Moment hierarchy for the spin-1/2 Heisenberg model on the martini lattice with the short diagonals of its nonagons, J = (1, 1, 1, 1)

Spins 1/2 sit on the infinite martini lattice with the short diagonals of its nonagons. Its 2D cell has four sites (A, B1 to B3), and B1(0,1) is B1 shifted by (0,1) cells. Each cell's 15 bonds form four symmetry classes:
class 1, J₁ = 1: B1–B2, B1–B3, B2–B3 (making triangles)
class 2, J₂ = 1: A–B1(0,1), A–B2(1,0), A–B3 (making three-arm stars)
class 3, J₃ = 1: B1–B2(1,−1), B1–B3(0,−1), B2–B3(−1,0) (short diagonals, making triangles)
class 4, J₄ = 1: A–B1, A–B1(1,0), A–B2, A–B2(0,1), A–B3(1,0), A–B3(0,1) (short diagonals, making a connected net)
H = Σ J Sᵢ·Sⱼ counts each bond once, with ħ = 1. Bound the ground-state energy per site, e.

Bounds and proved ranges are rounded outwards (lower ends down, upper ends up), and a tiny safety margin can shift even round values. Gaps and percentages come from the printed numbers.

Let c₁, c₂, c₃, c₄ be the means of ⟨S·S⟩ over each class. Then e = 0.75 c₁ + 0.75 c₂ + 0.75 c₃ + 1.5 c₄. Adding angular momenta shows 6c₄ ≥ −2 on a six-arm star (A, B1, B2, B1(1,0), B2(0,1), B3(1,0), B3(0,1)), 2c₂ + c₃ ≥ −3/4 on a triangle (A, B3, B1(0,1)), 3c₃ ≥ −3/4 on a triangle (B1, B3(0,−1), B2(1,−1)) and 3c₁ + 2c₂ + 4c₄ ≥ −7/4 on a triangular bipyramid (B1, B2, B3, A, A(−1,0)). Multiplying by 1/12, 0.125, 5/24 and 0.25 and summing gives e ≥ −0.8542.

Any state bounds e from above. These repeat a unit along the given cell vectors, perhaps with commuting or disjoint gates on top, so that interval arithmetic can evaluate them on the infinite lattice.
optimized unit | repeated by | e ≤
24 unentangled spins | (3,−6) (1,0) | −0.3639
24 spins with 90 commuting gates exp(−iθSᶻSᶻ), one a bond, in local axes | (3,−6) (1,0) | −0.5077
one 16-site cluster | (2,−2) (1,1) | −0.4880
one 16-site cluster joined by three 4-site gates | (2,0) (0,2) | −0.5170

The matrix ⟨P†Q⟩ over any list of operators is positive semidefinite in every state. A ground state averaged over symmetries keeps its energy, so entries can be equated under translations and 6 point operations, and many vanish or coincide by spin symmetries and time reversal. Optimizing over the remaining entries, or moments, is a semidefinite program, whose dual certificate is verified in interval arithmetic. Lists are centred on A and B1, with 1 included, and reach is the sum of an operator's sites' distances from the centre, in bonds. For example, with A, B3, B1 as sites 0 to 2, the matrix's real part, summed over components, includes
P \ Q | S₀ | S₁ | S₂ | iS₀×S₁ | iS₀×S₂
S₀ | 3/4 | c₂ | c₄ | −c₂ | −c₄
S₁ | c₂ | 3/4 | c₁ | c₂ | 0
S₂ | c₄ | c₁ | 3/4 | 0 | c₄
iS₀×S₁ | −c₂ | c₂ | 0 | 3/8 − (1/2)c₂ | (1/2)c₁
iS₀×S₂ | −c₄ | 0 | c₄ | (1/2)c₁ | 3/8 − (1/2)c₄

rung | operators added (how many at each centre) | moments | e ≥ | relative gap to −0.5170 | uncertified c₁, c₂, c₃, c₄ | seconds
1 | Sᵢ to reach 1 (10+8) | 12 | −1.1426 | 121% | 0.05, −0.19, −0.30, −0.54 | <0.1
2 | Sᵢ to reach 2 (28+28) | 39 | −1.1426 | 121% | 0.05, −0.19, −0.30, −0.54 | <0.1
3 | Sᵢ·Sⱼ on bonds to reach 3 (51+45) | 236 | −0.8034 | 55% | −0.09, −0.16, −0.25, −0.28 | 0.1
4 | Sᵢ×Sⱼ on bonds to reach 2 (21+17) | 300 | −0.6821 | 32% | −0.08, −0.08, −0.25, −0.25 | 0.2
5 | rank-2 SᵢSⱼ on bonds to reach 2 (21+17) | 300 | −0.6821 | 32% | −0.08, −0.08, −0.25, −0.25 | 0.1
6 | products of spins two steps apart to reach 2 (126+93) | 1106 | −0.6631 | 28% | −0.10, −0.08, −0.24, −0.23 | 0.8
7 | three-spin products to reach 2 (144+84) | 1106 | −0.6527 | 26% | −0.09, −0.09, −0.23, −0.23 | 2
8 | Sᵢ to reach 3 (55+57); Sᵢ·Sⱼ on bonds to reach 5 (132+132); Sᵢ×Sⱼ on bonds to reach 4 (78+78); rank-2 SᵢSⱼ on bonds to reach 4 (78+78) | 4308 | −0.6329 | 22% | −0.08, −0.09, −0.22, −0.22 | 21
Rank 2 is the symmetric traceless part of the tensor product, and pairs two steps apart get all three products. Three-spin products live on connected triples, as Sᵢ(Sⱼ·Sₖ) and Sᵢ·(Sⱼ×Sₖ). The levels of a three-arm star require c₃ + 2c₄ ≥ −1.25, but rungs 1 and 2 have −1.38 and −1.38. Rung 3 has −0.81.

Starting from rung 7's −0.6527, each group of operators is either dropped or extended by one shell, and the extensions' gains were used to choose rung 8:
operators | e ≥ if dropped | next reach (how many) | moments | e ≥ if extended
Sᵢ | −0.6550 | 3 (55+57) | 2050 | −0.6434
Sᵢ·Sⱼ on bonds | −0.6567 | 4 (78+78) | 1505 | −0.6498
Sᵢ×Sⱼ on bonds | −0.6542 | 3 (51+45) | 1736 | −0.6391
rank-2 SᵢSⱼ on bonds | −0.6527 | 3 (51+45) | 1736 | −0.6527
products of spins two steps apart | −0.6618 | 3 (306+285) | 3090 | −0.6442
three-spin products | −0.6631 | not run | – | –
Dropping three-spin products costs most, 0.0104 or 7.7% of that rung's gap. Of the extensions that were run, that of Sᵢ×Sⱼ on bonds gains most, 0.0136 or 10% of that rung's gap. Adding Sᵢ·Sⱼ on bonds gained 0.3392 at first, but only 0.004 of that is lost by dropping them now.

Rung 8 raises the −0.8542 worked out above to −0.6329, with a separate certificate that isn't printed. So −0.6329 ≤ e ≤ −0.5170, which is 0.1531 to 0.2690 below the unentangled state's −0.3639. Diagonalizing 20 sites with periods (2,−3) (1,1) gives an uncertified −0.5683. Minimizing and maximizing a mean under rung 7 and e ≤ −0.5170 bounds it too.
symmetry-averaged mean | rung 8, uncertified | best trial state | proved range
c₁ | −0.083 | −0.138 | −0.251 to 0.180
c₂ | −0.089 | −0.107 | −0.274 to 0.109
c₃ | −0.224 | −0.177 | not run
c₄ | −0.224 | −0.133 | −0.304 to −0.039
S·S on A–A(1,0) (2 steps) | 0.162 | not run | ≥ −0.121
S·S on A–B1(1,1) (2 steps) | −0.024 | not run | −0.224 to 0.179
S·S on A–B1(1,−1) (3 steps) | −0.177 | not run | ≥ −0.602
S·S on A–B1(−1,0) (3 steps) | −0.096 | not run | not run
S·S on A–B1(1,2) (4 steps) | 0.068 | not run | not run

At other values of J₄, rung 7 and a state with commuting gates, its repeating unit and angles chosen afresh for each row, give these bounds, beside the rung's uncertified means:
J₄ | e ≥ | e ≤ | relative gap | c₁ | c₂ | c₃ | c₄ | S·S on A–A(1,0)
0.25 | −0.4723 | −0.3951 | 20% | −0.21 | −0.21 | −0.19 | −0.04 | 0.13
0.5 | −0.5064 | −0.4024 | 26% | −0.17 | −0.16 | −0.21 | −0.14 | 0.19
0.75 | −0.5721 | −0.4382 | 31% | −0.13 | −0.11 | −0.23 | −0.20 | 0.19
1.25 | −0.7416 | −0.5894 | 26% | −0.06 | −0.08 | −0.24 | −0.25 | 0.18
1.5 | −0.8365 | −0.6790 | 23% | −0.03 | −0.07 | −0.24 | −0.26 | 0.16
2 | −1.0372 | −0.8703 | 19% | 0.02 | −0.07 | −0.24 | −0.27 | 0.15